Ground-state energy of soft matter in the plane with the soft-core repulsion 1/(1 + (r/1.5)⁶)

Identical classical particles lie in the plane at mean density 1, with the pair energy v(r) = 1/(1 + (r/1.5)⁶). They may coincide. Bound e₀, the infimum of the energy per particle e over all periodic configurations, with any cell and any number of particles in it.

Bounds are rounded outwards (lower ones down, upper ones up). Unless stated otherwise, gaps come from the printed bounds, and shares of the gap are rounded so that they add up.

Poisson summation gives, for any smooth and rapidly falling radial h,
e = [ĥ(0) − h(0)]/2 + ½ Σ n (v − h)(r) + ½ Σ m ĥ(k),
where n is the mean number of partners at distance r, m ≥ 0 is the Bragg intensity at |k| > 0 (1 for each reciprocal vector of a lattice), and transforms use exp(−2πik·x). The first term is Cohn and Kumar's bound if h ≤ v and ĥ ≥ 0. Numerically v̂(0) = 8.547, and v̂ dips to −0.38 at k = 0.51, so h = v isn't allowed. The triangular crystal has its first Bragg shell at 1.075, and putting that at the dip would take (1.075/0.51)² = 4.4 particles per site.

The best trial crystal from a wider scan, and four of its rivals, with each pair on a site costing v(0) = 1. Both v and e use the unrounded r, and e covers all shells, with the tail bounded.
crystal | per site | first three r (n) on other sites | v(r) | e, at most
triangular | 4 | 2.149 (24), 3.722 (24), 4.298 (24) | 0.104, 0.00426, 0.00180 | 2.83011
triangular | 5 | 2.403 (30), 4.162 (30), 4.806 (30) | 0.0559, 0.00219, 0.000924 | 2.8938
square | 4 | 2 (16), 2.828 (16), 4 (16) | 0.151, 0.0218, 0.00277 | 2.940
square | 5 | 2.236 (20), 3.162 (20), 4.472 (20) | 0.0835, 0.0113, 0.00142 | 2.984
triangular | 3 | 1.861 (18), 3.224 (18), 3.722 (18) | 0.215, 0.0100, 0.00426 | 3.090

A certificate of degree 3. With x = 0.25πr² and y = πk²/0.25, the transform takes x, x², x³ times e⁻ˣ to 1 − y, 2 − 4y + y², 6 − 18y + 9y² − y³ times 0.25^(−1) e⁻ʸ. So
h = (0.999 + 0.381x + 0.14x² − 0.00706x³) e⁻ˣ has
ĥ = 0.25^(−1) (1.61764 − 0.81392y + 0.07646y² + 0.00706y³) e⁻ʸ.
Interval arithmetic proves h ≤ v and ĥ ≥ 0. It's nearly tight at r = 0 (v = 1.000, h = 0.9990), r = 2.19 (v = 0.09359, h = 0.09350) and k = 0.53 (ĥ = 0.00092). With ĥ(0) = 6.4706 it gives e₀ ≥ 2.735.

Higher degrees, verified in the same way, with the best of five widths. Gaps are relative to the correlation energy, 1.444, by which the upper bound undercuts the 4.274 of uncorrelated particles. The shells (uncertified) are the first with a weight over 0.001 in the relaxed optimum, the cheapest n, m ≥ 0 that obey Poisson's formula to that degree. No configuration need have them.
degree | x/πr² | r (n) | k (m) | lower bound | gap | seconds (for that width)
3 | 0.25 | 0 (3.11), 2.194 (25.7) | 0.535 (6.26) | 2.7410 | 6.2% | 0.04
7 | 0.12 | 0 (3.22), 2.21 (25.5), 3.979 (41.6) | 0.524 (6.08) | 2.8139 | 1.1% | 0.06
15 | 0.12 | 0 (3.23), 2.211 (25.4), 3.841 (26.7) | 0.522 (6), 0.914 (7.32) | 2.82062 | 0.66% | 0.1
27 | 0.12 | 0 (3.23), 2.21 (25.4), 3.826 (25.3) | 0.523 (6), 0.905 (5.98) | 2.82196 | 0.56% | 0.2
41 | 0.12 | 0 (3.23), 2.21 (25.4), 3.827 (25.4) | 0.523 (6), 0.905 (6) | 2.82229 | 0.54% | 0.4
So 2.82229 ≤ e₀ ≤ 2.83011.

The gap, from unrounded values, shell by shell in the best trial state:
shell | n or m | share of gap
r = 0 | 3 | under 0.1%
r = 2.149 | 24 | 57.0%
r = 3.722 | 24 | 1.8%
k = 0.537 | 6 | 35.5%
k = 0.931 | 6 | 0.6%
k = 1.075 | 6 | under 0.1%
Farther shells supply 5.1%.

The last h also proves e₀ ≥ 3.32229ρ − 0.5 at every density ρ. If no two particles are closer than r₀, h ≤ v is only needed beyond it, and degree 41 gives e ≥ 2.82428 for r₀ = 0.05 and e ≥ 2.83030 for r₀ = 0.1. So no configuration that keeps all particles 0.1 apart can reach e₀.